Handy–Bessis bounds for the asymmetric double well 0.5x⁸ + 0.5x⁶ − x⁴ + 0.5x³

A particle on the whole line has H = p² + V, with V = 0.5x⁸ + 0.5x⁶ − x⁴ + 0.5x³ and ħ = 2m = 1. V has a local minimum of −0.547 at x ≈ −0.931; a local minimum of 0.00971 at x ≈ 0.549; a local maximum of 0.00977 at x ≈ 0.500. Bound the lowest level, E₀.

Bounds, including derived ones, are rounded outwards (lower ones down, upper ones up). Widths come from the printed numbers.

The lowest state has no node, so μₜ = ∫xᵗψ dx are the moments of a positive measure. For a test function h, (H − E)h = R with
  R = −h″ + (0.5x⁸ + 0.5x⁶ − x⁴ + 0.5x³ − E)h.
At E = E₀, ∫Rψ dx = 0. Taking h = xᵗ gives
  0.5μₜ₊₈ + 0.5μₜ₊₆ − μₜ₊₄ + 0.5μₜ₊₃ − Eμₜ − t(t − 1)μₜ₋₂ = 0
With μ₀ = 1, in terms of E, μ₁, μ₂, μ₃, μ₄, μ₅, μ₆ and μ₇,
  μ₈ = 2E − μ₃ + 2μ₄ − μ₆
  μ₉ = 2Eμ₁ − μ₄ + 2μ₅ − μ₇
  μ₁₀ = 4 − 2E + 2Eμ₂ + μ₃ − 2μ₄ − μ₅ + 3μ₆
  μ₁₁ = 12μ₁ − 2Eμ₁ + 2Eμ₃ + μ₄ − 2μ₅ − μ₆ + 3μ₇

Their Hankel matrix must be positive. For instance,
  μ₆μ₈ − μ₇² = 2Eμ₆ − μ₃μ₆ + 2μ₄μ₆ − μ₆² − μ₇² ≥ 0
Where that fails, some h has R > 0, which the integral above forbids at E₀. At E = 0,
  h = x⁴ + 2x³ − 10x² − 10x + 36
  h″ = 12x² + 12x − 20
  R = 0.5x¹² + x¹¹ − 4.5x¹⁰ − 4x⁹ + 12x⁸ − 6.5x⁷ + 29x⁶ + 5x⁵ − 41x⁴ + 18x³ − 12x² − 12x + 20
R is positive, with minimum 1.2 at x ≈ −0.939. As h > 0 too, the local energy E + R/h exceeds E, and E₀ > 0 (Barta).
At E = 1.5,
  h = x⁶ − 20x⁴ + 120x² − 170
  h″ = 30x⁴ − 240x² + 240
  R = 0.5x¹⁴ − 9.5x¹² + 49x¹⁰ + 0.5x⁹ − 5x⁸ − 10x⁷ − 206.5x⁶ + 60x⁵ + 170x⁴ − 85x³ + 60x² + 15
R is positive, with minimum 8.5 at x ≈ 1.23. Here h changes sign at x ≈ ±1.43. Kept only where h < 0, so that hR < 0, the test function is a trial state of energy below E, so E₀ < 1.5.
The table has the best bounds found as more moments are used, each with an exactly checked h. Diagonalization guides the search for E. The interval's width is relative to the first excitation energy, E₁ − E₀ ≈ 2.93.

moments up to | matrix size | E₀ | width | seconds
x⁸ | 5 | ≥ −0.6 | — | 0.02
x¹⁰ | 6 | ≥ −0.6 | — | 0.03
x¹² | 7 | ≥ 0.2 | — | 0.03
x¹⁴ | 8 | [0.76, 1.32] | 0.19 | 0.05
x¹⁶ | 9 | [0.80, 1.08] | 0.096 | 0.06
x²⁰ | 11 | [0.920, 0.986] | 0.023 | 0.09
x²⁴ | 13 | [0.928, 0.9409] | 0.0044 | 0.1
x²⁸ | 15 | [0.93791, 0.9402] | 7.8×10⁻⁴ | 0.2
x³² | 17 | [0.93810, 0.93848] | 1.3×10⁻⁴ | 0.2
x⁴⁰ | 21 | [0.9383698, 0.9383770] | 2.5×10⁻⁶ | 0.4

Any positive factor may multiply both the measure and the test function, which changes the recursion. With moments up to x¹⁶, and factors scaled to the diagonalized state's size:

factor | E₀ | width
exp(−0.3x²) | [0.84, 1.15] | 0.11
exp(−0.8x²) | [0.85, 1.12] | 0.092
exp(−2x²) | [0.83, 1.07] | 0.082
exp(−0.2x⁴) | [0.916, 1.08] | 0.056
exp(−0.5x⁴) | [0.908, 1.09] | 0.062
exp(−x⁴) | ≤ 1.5 | —

With the factor exp(−0.2x⁴),
  R = −h″ + 1.6x³h′ + (0.5x⁸ − 0.14x⁶ − x⁴ + 0.5x³ + 2.4x² − E)h
  0.5μₜ₊₈ − 0.14μₜ₊₆ − μₜ₊₄ + 0.5μₜ₊₃ + 0.8(2t + 3)μₜ₊₂ − Eμₜ − t(t − 1)μₜ₋₂ = 0
At E = 0.91,
  h = x⁸ − 6x⁶ + 0.4x⁵ + 13.7x⁴ + 0.7x³ − 29x² − 6.8x + 63.4
  h′ = 8x⁷ − 36x⁵ + 2x⁴ + 54.8x³ + 2.1x² − 58x − 6.8
  h″ = 56x⁶ − 180x⁴ + 8x³ + 164.4x² + 4.2x − 58
  R = 0.5x¹⁶ − 3.14x¹⁴ + 0.2x¹³ + 6.69x¹² + 0.794x¹¹ + 4.782x¹⁰ − 6.898x⁹ − 50.65x⁸ + 11.262x⁷ + 90.494x⁶ − 3.024x⁵ − 61.667x⁴ − 4.137x³ + 14.15x² + 1.988x + 0.306
R is positive, with minimum 0.16 at x ≈ −0.768. Also h > 0, so E₀ > 0.91.
At E = 2,
  h = x² − 3
  h′ = 2x
  h″ = 2
  R = 0.5x¹⁰ − 1.64x⁸ − 0.58x⁶ + 0.5x⁵ + 8.6x⁴ − 1.5x³ − 9.2x² + 4
R is positive, with minimum 0.55 at x ≈ 0.895. Here h changes sign at x ≈ ±1.73, so E₀ < 2.

moments up to | E₀ with this factor | width | seconds
x⁸ | ≥ −0.1 | — | 0.02
x¹⁰ | [−0.1, 1.7] | 0.61 | 0.04
x¹² | [0.64, 1.39] | 0.26 | 0.04
x¹⁴ | [0.64, 1.08] | 0.15 | 0.05
x¹⁶ | [0.916, 1.08] | 0.056 | 0.06
x²⁰ | [0.9353, 0.9429] | 0.0026 | 0.09
x²⁴ | [0.938330, 0.9392] | 3.0×10⁻⁴ | 0.1
x²⁸ | [0.938353, 0.938400] | 1.6×10⁻⁵ | 0.2
x³² | [0.9383723, 0.9383770] | 1.6×10⁻⁶ | 0.3
x⁴⁰ | [0.93837376, 0.93837381] | 1.7×10⁻⁸ | 0.5

Let E* be the lowest level for V = 0.5x⁸ + 0.25x⁶ − x⁴ + 0.5x³. With test functions exp(−0.2x⁴) h,
  R = −h″ + 1.6x³h′ + (0.5x⁸ − 0.39x⁶ − x⁴ + 0.5x³ + 2.4x² − E)h
  0.5μₜ₊₈ − 0.39μₜ₊₆ − μₜ₊₄ + 0.5μₜ₊₃ + 0.8(2t + 3)μₜ₊₂ − Eμₜ − t(t − 1)μₜ₋₂ = 0
  μ₈ = 2E − 4.8μ₂ − μ₃ + 2μ₄ + 0.78μ₆
  μ₉ = 2Eμ₁ − 8μ₃ − μ₄ + 2μ₅ + 0.78μ₇
  μ₁₀ = (10000 + 3900E − 9360μ₂ + 5000Eμ₂ − 1950μ₃ − 24100μ₄ − 2500μ₅ + 6521μ₆)/2500
At E = −0.1,
  h = 1
  h′ = 0
  h″ = 0
  R = 0.5x⁸ − 0.39x⁶ − x⁴ + 0.5x³ + 2.4x² + 0.1
R is positive, with minimum 0.10 at x = 0. Also h > 0, so E* > −0.1.
At E = 1.04,
  h = x⁶ − 4x⁴ − 0.6x³ + 12x² + 3x − 27
  h′ = 6x⁵ − 16x³ − 1.8x² + 24x + 3
  h″ = 30x⁴ − 48x² − 3.6x + 24
  R = 0.5x¹⁴ − 2.39x¹² − 0.3x¹¹ + 6.56x¹⁰ + 2.234x⁹ − 2.18x⁸ − 2.57x⁷ − 38.01x⁶ − 1.32x⁵ + 69.86x⁴ − 0.876x³ − 29.28x² + 0.48x + 4.08
R is positive, with minimum 0.45 at x ≈ −0.508. Here h changes sign at x ≈ −1.77 and 1.69, so E* < 1.04.
Moments up to x⁴⁰ put E* in [0.84734318, 0.84734325], and E* − E₀ in [−0.09103063, −0.09103051].